Handy–Bessis bounds for a linear rotor in the potential −8 cos θ − 3 cos²θ + 6 cos³θ, with M = 0

A linear rigid rotor at an angle θ to a field has H = J² + V, with V = −8 cos θ − 3 cos²θ + 6 cos³θ, in units of its rotational constant. Its angular momentum about the field is M = 0, and J is not truncated. Bound the lowest level of this sector, E₀.

Bounds, including derived ones, are rounded outwards (lower ones down, upper ones up). Widths and widening factors come from the printed numbers, and keep two significant digits.

Let z = cos θ, with a prime for d/dz. The lowest state has no node, so μₜ = ∫zᵗψ dz are the moments of a positive measure. For a test function h, (H − E)h = R with
  R = (z² − 1)h″ + 2zh′ + (6z³ − 3z² − 8z − E)h.
At E = E₀, ∫Rψ dz = 0. Taking h = zᵗ gives
  6μₜ₊₃ − 3μₜ₊₂ − 8μₜ₊₁ + [t(t + 1) − E]μₜ − t(t − 1)μₜ₋₂ = 0
With μ₀ = 1, in terms of E, μ₁ and μ₂,
  μ₃ = (E + 8μ₁ + 3μ₂)/6
  μ₄ = (E + 4μ₁ + 2Eμ₁ + 19μ₂)/12
  μ₅ = (24 + 19E + 140μ₁ + 6Eμ₁ + 33μ₂ + 12Eμ₂)/72
  μ₆ = (24 − 13E + 4E² − 36μ₁ + 70Eμ₁ + 193μ₂ + 24Eμ₂)/144

Their Hankel matrix must be positive, also when weighted by 1 − z². For instance,
  μ₂μ₄ − μ₃² = (−E² − 16Eμ₁ − 3Eμ₂ − 64μ₁² − 36μ₁μ₂ + 6Eμ₁μ₂ + 48μ₂²)/36 ≥ 0
Where that fails, some h has R > 0, which the integral above forbids at E₀. At E = −4.7,
  h = z + 1.8
  h′ = 1
  h″ = 0
  R = 6z⁴ + 7.8z³ − 13.4z² − 7.7z + 8.46
R is positive for −1 < z < 1, with minimum 0.15 at z ≈ 0.832. As h > 0 too, the local energy E + R/h exceeds E, and E₀ > −4.7 (Barta).
At E = −3.37,
  h = −z⁵ − z⁴ + 1.36z³ + 4.85z² + 5.68z + 2.895
  h′ = −5z⁴ − 4z³ + 4.08z² + 9.7z + 5.68
  h″ = −20z³ − 12z² + 8.16z + 9.7
  R = −6z⁸ − 3z⁷ + 19.16z⁶ − 0.35z⁵ − 14.72z⁴ + 2.4332z³ + 3.3195z² − 0.8184z + 0.05615
R is positive for −1 < z < 1, with minimum 0.0045 at z ≈ 0.749. Also h > 0, so E₀ > −3.37.
At E = −2.5,
  h = −z³ − 50z² − 100z − 20
  h′ = −3z² − 100z − 100
  h″ = −6z − 100
  R = −6z⁶ − 297z⁵ − 442z⁴ + 565.5z³ + 435z² − 284z + 50
R is positive for −1 < z < 1, with minimum 13 at z ≈ 0.245. Here h changes sign at z ≈ −0.225. Kept only where h < 0, so that hR < 0, the test function is a trial state of energy below E, so E₀ < −2.5.
At E = −3.34,
  h = z⁵ + z⁴ − 1.51z³ − 4.5z² − 5.6z − 2.668
  h′ = 5z⁴ + 4z³ − 4.53z² − 9z − 5.6
  h″ = 20z³ + 12z² − 9.06z − 9
  R = 6z⁸ + 3z⁷ − 20.06z⁶ + 2.87z⁵ + 15.32z⁴ − 6.3714z³ − 1.226z² + 0.5z + 0.08888
R is positive for −1 < z < 1, with minimum 0.0041 at z ≈ 0.904. Here h < 0, so the local energy E + R/h is below E, and E₀ < −3.34.
The table has the best bounds found as more moments are used, each with an exactly checked h. Diagonalization guides the search for E. The interval's width is relative to the first excitation energy in this sector, E₁ − E₀ ≈ 5.15.

moments up to | matrix size | E₀ | width | seconds
z⁴ | 3 | [−4.6, 0.1] | 0.91 | 0.04
z⁶ | 4 | [−3.67, −2.7] | 0.19 | 0.03
z⁸ | 5 | [−3.368, −3.342] | 0.0050 | 0.03
z¹⁰ | 6 | [−3.3602, −3.3539] | 0.0012 | 0.04
z¹² | 7 | [−3.35677, −3.35664] | 2.5×10⁻⁵ | 0.06
z¹⁴ | 8 | [−3.3567102, −3.3567030] | 1.4×10⁻⁶ | 0.06
z¹⁶ | 9 | [−3.35670704, −3.35670676] | 5.4×10⁻⁸ | 0.09

With moments up to z⁸: leaving out the matrix weighted by 1 − z² widens the interval to [−8.5, −2.7], by a factor of 220.

Perturbation theory about the free rotor multiplies its lowest state by 1 + h₁ + h₂ + …, with
  h₁ = 2.5z + 0.5z² − 0.5z³
  h₂ = (280z + 480z² + 210z³ − 215z⁴ − 42z⁵ + 20z⁶)/280
Its partial sums, of the terms as rounded, compare with the best bounds on E₀ as follows.

order | energy term | sum | (sum − nearer bound)/(E₁ − E₀)
0 and 1 | −1 | −1.000 | 0.46
2 | −24/7 ≈ −3.429 | −4.429 | −0.21
3 | −176/105 ≈ −1.676 | −6.105 | −0.53
4 | ≈ 4.201 | −1.904 | 0.28
5 | ≈ 7.063 | 5.159 | 1.7
6 | ≈ −8.401 | −3.242 | 0.022

Let E* be the lowest level for M = 1. With test functions (1 − z²)^(1/2) h,
  R = (z² − 1)h″ + 4zh′ + (6z³ − 3z² − 8z + 2 − E)h
  6μₜ₊₃ − 3μₜ₊₂ − 8μₜ₊₁ + [(t + 1)(t + 2) − E]μₜ − t(t − 1)μₜ₋₂ = 0
  μ₃ = (−2 + E + 8μ₁ + 3μ₂)/6
  μ₄ = (−2 + E − 4μ₁ + 2Eμ₁ + 19μ₂)/12
  μ₅ = (−14 + 19E + 116μ₁ + 6Eμ₁ − 39μ₂ + 12Eμ₂)/72
At E = −0.1,
  h = −z⁵ − 1.2z⁴ + z³ + 6.2z² + 8.74z + 5.908
  h′ = −5z⁴ − 4.8z³ + 3z² + 12.4z + 8.74
  h″ = −20z³ − 14.4z² + 6z + 12.4
  R = −6z⁸ − 4.2z⁷ + 17.6z⁶ + 1.7z⁵ − 10.28z⁴ − 0.272z³ + 1.776z² + 0.05z + 0.0068
R is positive for −1 < z < 1, with minimum 0.0064 at z ≈ −0.0141. Also h > 0, so E* > −0.1.
At E = −0.07,
  h = z⁵ + 1.4z⁴ − 1.2z³ − 6.3z² − 9z − 5.96
  h′ = 5z⁴ + 5.6z³ − 3.6z² − 12.6z − 9
  h″ = 20z³ + 16.8z² − 7.2z − 12.6
  R = 6z⁸ + 5.4z⁷ − 19.4z⁶ − 3.33z⁵ + 16.598z⁴ − 2.444z³ − 2.961z² + 0.25z + 0.2628
R is positive for −1 < z < 1, with minimum 0.038 at z ≈ 0.490. Here h < 0, so the local energy E + R/h is below E, and E* < −0.07.
Moments up to z¹⁶ put E* in [−0.09029132, −0.09029120], and E* − E₀ in [3.26641544, 3.26641584].